Nine neutrons in the 0j15/2 shell with a Gaussian force: bounds on the lowest I = 1/2 level

Nine neutrons occupy one j = 15/2 orbit, a finite basis of 16 states. In MeV,
H = −2 n₀ − 1.73 n₂ − 1.31 n₄ − 0.97 n₆ − 0.77 n₈ − 0.68 n₁₀ − 0.69 n₁₂ − 0.92 n₁₄,
where n_J counts the pairs of angular momentum J = 0, 2, …, 14. The pair energies come, scaled and rounded, from an attraction ∝ exp(−r²/μ²) that is the same in all partial waves, with μ = 1.5 in units of the oscillator length. Bound E, the lowest of the four levels with total spin I = 1/2.

After allowing for any numerical error, bounds are rounded outwards (lower ones down, upper ones up), and the certificate's collected terms down. Gaps and percentages come from the printed numbers.

⟨H⟩ depends only on the mean n_J ≥ 0, so minimizing it under any conditions that every state obeys bounds E from below. There are 9·8/2 = 36 pairs, so E ≥ 36·(−2) = −72. Written as a sum over pairs, I² fixes X = 6 n₂ + 20 n₄ + 42 n₆ + 72 n₈ + 110 n₁₀ + 156 n₁₂ + 210 n₁₄ at I(I + 1) + 9·7·j(j + 1) = 3/4 + 16065/4 = 4017. These sum rules give −51.35, at n₀ ≈ 16.87 and n₁₄ ≈ 19.13.

The square of the rank-k multipole operator (k = 2, …, 15) can't be negative. Recoupled into pairs, it is G_k = 9 + 2 Σ R_k(J) n_J ≥ 0, with R_k(J) = −16{15/2 15/2 J; 15/2 15/2 k} (a 6j symbol). The seven holes form pairs too. In a channel of w = 2J + 1 states, reordering the operators counts h_J = n_J + w(1 − 2·9/16) ≥ 0 of them, so n₀ ≥ 1/8, n₂ ≥ 5/8, n₄ ≥ 9/8, n₆ ≥ 13/8, n₈ ≥ 17/8, n₁₀ ≥ 21/8, n₁₂ ≥ 25/8 and n₁₄ ≥ 29/8. With v particles unpaired (the seniority), the quasi-spin Casimir gives n₀ = (9 − v)(9 − v)/32. The levels divide into 2 with v = 5 and 2 with v = 7, so n₀ ≤ 1/2.

Of these 23 inequalities the minimum violates 14. Each step imposes the violated one that raises the bound most. Only the closest runners-up are named, and bounds come from the unrounded minima.
1. G₃ = 9 − (881790 n₀ + 642694 n₂ + 194470 n₄ − 236642 n₆ − 400722 n₈ − 164970 n₁₀ + 294294 n₁₂ + 248430 n₁₄)/440895 is −35.5 there. Imposing G₃ ≥ 0 gives E ≥ −38.71, at n₀ ≈ 7.21, n₈ ≈ 14.70 and n₁₄ ≈ 14.09. In its place, G₁₅ (which was −25) would give −39.18, G₅ (which was −42) would give −42.06 and n₀ ≤ 1/2 would give −47.32.
2. Imposing n₁₂ ≥ 25/8 gives E ≥ −37.42, at n₀ ≈ 6.63, n₈ ≈ 14.36, n₁₂ = 25/8 and n₁₄ ≈ 11.88. In its place, G₁₅ (which was −5.7) would give −38.13, G₅ (which was −26) would give −38.21 and n₀ ≤ 1/2 would give −38.22.
3. Imposing n₁₀ ≥ 21/8 gives E ≥ −36.95, at n₀ ≈ 6.54, n₈ ≈ 12.60, n₁₀ = 21/8, n₁₂ = 25/8 and n₁₄ ≈ 11.11. In its place, n₀ ≤ 1/2 would give −36.97.
4. Imposing n₀ ≤ 1/2 gives E ≥ −36.51, at n₀ = 1/2, n₂ ≈ 4.40, n₆ ≈ 12.55, n₁₀ = 21/8, n₁₂ = 25/8 and n₁₄ ≈ 12.80. In its place, G₁₅ (which was −4.3) would give −36.58.
5. Imposing n₄ ≥ 9/8 gives E ≥ −36.46, at n₀ = 1/2, n₂ ≈ 3.84, n₄ = 9/8, n₆ ≈ 11.96, n₁₀ = 21/8, n₁₂ = 25/8 and n₁₄ ≈ 12.82. In its place, G₇ (which was −4.5) would give −36.51.
6. G₄ = 9 + (529074 n₀ + 297882 n₂ − 57214 n₄ − 233478 n₆ − 82278 n₈ + 179010 n₁₀ + 85722 n₁₂ − 248430 n₁₄)/264537 is −5.73 there. Imposing G₄ ≥ 0 gives E ≥ −36.46, at n₀ = 1/2, n₂ ≈ 5.179, n₄ = 9/8, n₆ ≈ 6.019, n₈ ≈ 5.256, n₁₀ = 21/8, n₁₂ = 25/8 and n₁₄ ≈ 12.171. In its place, G₇ (which was −3.3) would give −36.46.
7. G₅ = 9 − (25194 n₀ + 9386 n₂ − 8758 n₄ − 7462 n₆ + 6738 n₈ + 4914 n₁₀ − 9438 n₁₂ + 11154 n₁₄)/12597 is −3.78 there. Imposing G₅ ≥ 0 gives E ≥ −36.04, at n₀ = 1/2, n₂ ≈ 4.45, n₄ = 9/8, n₆ ≈ 8.80, n₈ ≈ 1.20, n₁₀ ≈ 5.04, n₁₂ = 25/8 and n₁₄ ≈ 11.76. In its place, G₁₅ (which was −0.64) would give −36.25.
8. Imposing n₈ ≥ 17/8 gives E ≥ −36.03, at n₀ = 1/2, n₂ ≈ 3.96, n₄ ≈ 2.50, n₆ ≈ 7.26, n₈ = 17/8, n₁₀ ≈ 4.74, n₁₂ = 25/8 and n₁₄ ≈ 11.79. In its place, G₁₀ (which was −2.3) would give −36.03.
Now all 23 hold, and n₁₀ ≥ 21/8 and n₄ ≥ 9/8 are no longer tight. For a certificate, subtract the conditions with rounded multipliers, collect terms, and give all 36 pairs the lowest coefficient:
H ≥ H − 0.3664 G₃ − 0.1057 h₁₂ − 0.01377 (1/2 − n₀) − 0.1345 G₄ − 0.1213 G₅ − 0.009214 h₈ − 0.003809 (X − 4017)
≥ 10.0439 − 1.2799 n₀ − 1.2799 n₂ − 1.2799 n₄ − 1.2798 n₆ − 1.2798 n₈ − 1.2798 n₁₀ − 1.2799 n₁₂ − 1.2798 n₁₄
≥ 10.0439 − 36·1.2799 ≥ −36.04. The unrounded certificate, which isn't printed, proves the stronger −36.03.
Leaving out one group at a time, the linear program falls to −40.83 without the odd-rank G_k, to −36.43 without the even-rank G_k, to −36.11 without the hole pairs and to −36.06 without seniority.

Trial states in this sector bound E from above. One of greatest G₂, with n_J ≈ 0.27, 2.19, 3.53, 4.78, 5.17, 5.08, 6.39, 8.59, gives E ≤ −33.33. The best I = 1/2 vector in 468 determinants (0.2 s), with n_J ≈ 0.20, 2.39, 3.57, 4.50, 5.06, 5.29, 6.50, 8.49, gives E ≤ −33.36. The best vector's excess of 2.68 MeV over −36.04 comes from the certificate's terms (multiplier times value in the unrounded state), led by 0.3664·3.42 for G₃ (47%), 0.1213·4.54 for G₅ (21%), 0.1345·3.50 for G₄ (18%) and 0.1057·3.37 for h₁₂ (13%).

For O of the form a†a†a† (T1) or a†a†a (T2), the three-body terms of O†O + OO† ≥ 0 cancel, which leaves 40 matrix conditions on the n_J, of size ≤ 8. Step 8 violates 27, above all T2 at rank 9/2. That one implies −2 n₀ + 12 n₂ + 25 n₄ + 19 n₆ + 2 n₈ + 10 n₁₀ + 101 n₁₂ − 82 n₁₄ ≥ 0, where step 8 has −353, and this cut alone gives −35.35. With all 40, a minimum (uncertified) has n_J ≈ 0.50, 3.22, 3.24, 4.73, 4.45, 4.54, 5.63, 9.70.
conditions | E ≥ | gap | time
sum rules | −51.35 | 1241% | <1 ms
linear program | −36.03 | 184% | 2 ms
+ T1 | −35.16 | 124% | 20 ms
+ T2 | −34.72 | 94% | 40 ms
Gaps to the upper bound are shares of the 1.45 MeV of binding below −31.91, the mean energy of all states. So −34.72 ≤ E ≤ −33.36 MeV, with the lower bound from the T2 row, whose own certificate isn't printed.

Nearby spins have these numbers of levels, two lower bounds and upper bound.
I | levels | linear program | + T1, T2 | E ≤
1/2 | 4 | −36.03 | −34.72 | −33.36
3/2 | 10 | −36.03 | −34.77 | −33.57
5/2 | 13 | −36.01 | −34.76 | −33.80
7/2 | 17 | −35.98 | −34.74 | −33.97
9/2 | 21 | −35.95 | −34.71 | −34.34
11/2 | 24 | −35.91 | −34.67 | −34.36
13/2 | 25 | −35.86 | −34.62 | −34.32
15/2 | 29 | −35.81 | −34.61 | −34.18
The ground state lies at or below −34.36. Run on all 31 possible spins, listed or not, the linear program leaves I ≤ 39/2 for it, the least bound among the rest being −34.21 at I = 41/2. Adding T1 and T2 leaves I ≤ 19/2, the least bound among the rest being −34.34 at I = 21/2.